Cutting benzo[a]pyrene into fragments: lower bounds in the Hubbard model

The molecule is C₂₀H₁₂, with the SMILES c1ccc2c(c1)cc1ccc3cccc4ccc2c1c34. Its 20 carbons, numbered in that order, have one π orbital each, and the 24 bonds are 1–2–3–4–5–6, 7–8–…–20, 1–6, 4–18, 5–7, 8–19, 11–20 and 15–20. The Hamiltonian is H = −t Σ hᵢⱼ + U Σ nᵢ↑nᵢ↓, where hᵢⱼ = Σσ (c†ᵢσ cⱼσ + h.c.) hops along a bond. Here t = 1 and U = 2, so energies are in units of t.

We bound E₀, the lowest energy of this finite lattice model with 20 π electrons, using interacting pieces of at most six atoms.

Bounds are rounded outwards (lower ones down, upper ones up), unless marked “about”. Gaps and percentages come from the printed numbers.

From above, the best determinant found, which breaks spin symmetry with |n↑ − n↓| up to 0.09, gives −18.222 and a matrix-product state of bond dimension 300 gives E₀ ≤ −19.475, with a hopping energy of −26.9. For a lower bound, put xᵢ = nᵢ − 1 and qᵢ = xᵢ²/2. Since Σxᵢ = 0, the on-site terms equal 2Σqᵢ. If H is cut into pieces, E₀ is at least the sum of their lowest eigenvalues, each taken over all electron numbers N and spins S (Anderson's bound).

Start with the stars (an atom and its neighbours). Each term is shared equally among those of the 20 pieces that contain it. Like pieces share a row.

piece | how many | N, S | energy ≥
−(1/2)(h₁₂ + h₂₃) + (2/3)(q₁ + q₂ + q₃) | 3 | 3, 1/2 | −1.0513
−(1/2)(h₁₆ + h₅₆) + (2/3)(q₁ + q₆) + (1/2)q₅ | 8 | 3, 1/2 | −1.0743
−(1/2)(h₃₄ + h₄₅ + h₄,₁₈) + (2/3)q₃ + (1/2)(q₄ + q₅ + q₁₈) | 2 | 4, 1 | −1.4061
−(1/2)(h₄₅ + h₅₆ + h₅₇) + (1/2)(q₄ + q₅) + (2/3)(q₆ + q₇) | 4 | 4, 1 | −1.3877
−(1/2)(h₅₇ + h₇₈) + (1/2)(q₅ + q₈) + (2/3)q₇ | 1 | 3, 1/2 | −1.0971
−(1/2)(h₈,₁₉ + h₁₈,₁₉ + h₁₉,₂₀) + (1/2)(q₈ + q₁₈ + q₁₉ + q₂₀) | 2 | 4, 1 | −1.4242

So E₀ ≥ −3×1.0513 − 8×1.0743 − 2×1.4061 − 4×1.3877 − 1.0971 − 2×1.4242 = −24.0568. The pieces' ground states disagree: ⟨h₃₄⟩ is 1.09 in {3, 4, 5, 18} but 1.41 in {2, 3, 4} (the trial state has 1.09), and ⟨q₁₉⟩ is 0.114 in {11, 15, 19, 20} but 0.222 in {8, 18, 19, 20} (the trial state has 0.198). Moving a little of a term to the piece where it contributes the higher energy raises the sum.

The next table tunes the shares, then adds a free-electron piece that spans the whole graph (its minimum is −Σ|one-electron levels|), and then lets overlapping pieces trade terms Sᵢ·Sⱼ, xᵢxⱼ and longer hops that cancel in the sum.

pieces | how many | atoms in each | equal | tuned | free piece | trades | gap/hopping energy | seconds
bonds | 24 | 2 | −39.06 | −39.04 | −25.88 | −25.88 | 24% | 4.8
stars | 20 | 3–4 | −24.06 | −22.20 | −22.07 | −22.00 | 9.4% | 6.7
connected triples | 36 | 3 | −26.77 | −25.41 | −23.10 | −23.03 | 13% | 17
hexagons | 5 | 6 | −23.52 | −23.44 | −21.92 | −21.73 | 8.4% | 14
connected sets of four | 63 | 4 | −27.09 | −21.99 | −21.85 | −21.08 | 6.0% | 100
bonds with all their neighbours | 24 | 4–6 | −24.16 | −21.78 | −21.64 | −20.42 | 3.5% | 92

For the bonds with all their neighbours, the three steps remove 51%, 3% and 26% of the equal shares' gap. The connected sets of four end above the hexagons, although the latter have up to six atoms. Without the free piece, the tuned bonds do worse than simply dropping U, which gives about −28.22.

Here is a whole certificate on the hexagons, with the shares from the column “free piece” rounded. A piece's slack is its mean in the trial state less its bound.

piece | copies | N, S | energy ≥ | slack
−(h₁₂ + h₁₆) − 0.9h₂₃ − 0.5h₃₄ − 0.2h₄₅ − 0.6h₅₆ + 2(q₁ + q₂ + q₃ + q₆) + 1.3q₄ + 1.1q₅ | 1 | 6, 0 | −3.480 | 0.278
−0.2h₄₅ − 0.1(h₄,₁₈ + h₈,₁₉ + h₁₈,₁₉) − 0.4(h₅₇ + h₇₈) + 0.7q₄ + 0.9q₅ + 2q₇ + 0.8q₈ + 0.3q₁₈ + 0.4q₁₉ | 1 | 6, 0 | −0.836 | 0.380
−0.6(h₈₉ + h₁₀,₁₁) − 0.2(h₈,₁₉ + h₁₉,₂₀) − 0.9h₉,₁₀ − 0.3h₁₁,₂₀ + 1.2(q₈ + q₁₁) + 2(q₉ + q₁₀) + 0.7q₁₉ + q₂₀ | 1 | 6, 0 | −2.145 | 0.520
−0.5(h₁₁,₁₂ + h₁₄,₁₅) − 0.9(h₁₂,₁₃ + h₁₃,₁₄) − 0.1h₁₅,₂₀ + 0.8q₁₁ + 2(q₁₂ + q₁₃ + q₁₄) + 0.9q₁₅ − 0.1q₂₀ | 1 | 6, 0 | −2.335 | 0.210
−0.6(h₁₅,₁₆ + h₁₇,₁₈) − 0.3(h₁₅,₂₀ + h₁₈,₁₉) − 0.8h₁₆,₁₇ − 0.2h₁₉,₂₀ + 1.1(q₁₅ + q₂₀) + 2(q₁₆ + q₁₇) + 1.7q₁₈ + 0.9q₁₉ | 1 | 6, 0 | −2.034 | 0.522
−0.1(h₂₃ + h₉,₁₀ + h₁₂,₁₃ + h₁₃,₁₄) − 0.5(h₃₄ + h₁₁,₁₂ + h₁₄,₁₅) − 0.6(h₄₅ + h₅₇ + h₇₈ + h₁₅,₂₀ + h₁₈,₁₉ + h₁₉,₂₀) − 0.9h₄,₁₈ − 0.4(h₅₆ + h₈₉ + h₁₀,₁₁ + h₁₅,₁₆ + h₁₇,₁₈) − 0.7(h₈,₁₉ + h₁₁,₂₀) − 0.2h₁₆,₁₇ | 1 | free | −11.169 | 0.614

So E₀ ≥ −3.480 − 0.836 − 2.145 − 2.335 − 2.034 − 11.169 = −21.999. The slacks add up to 2.524, which is this certificate's gap, and 24% of that lies in the free piece. The best entry in the table of all the cuts gives −20.42 ≤ E₀ ≤ −19.475.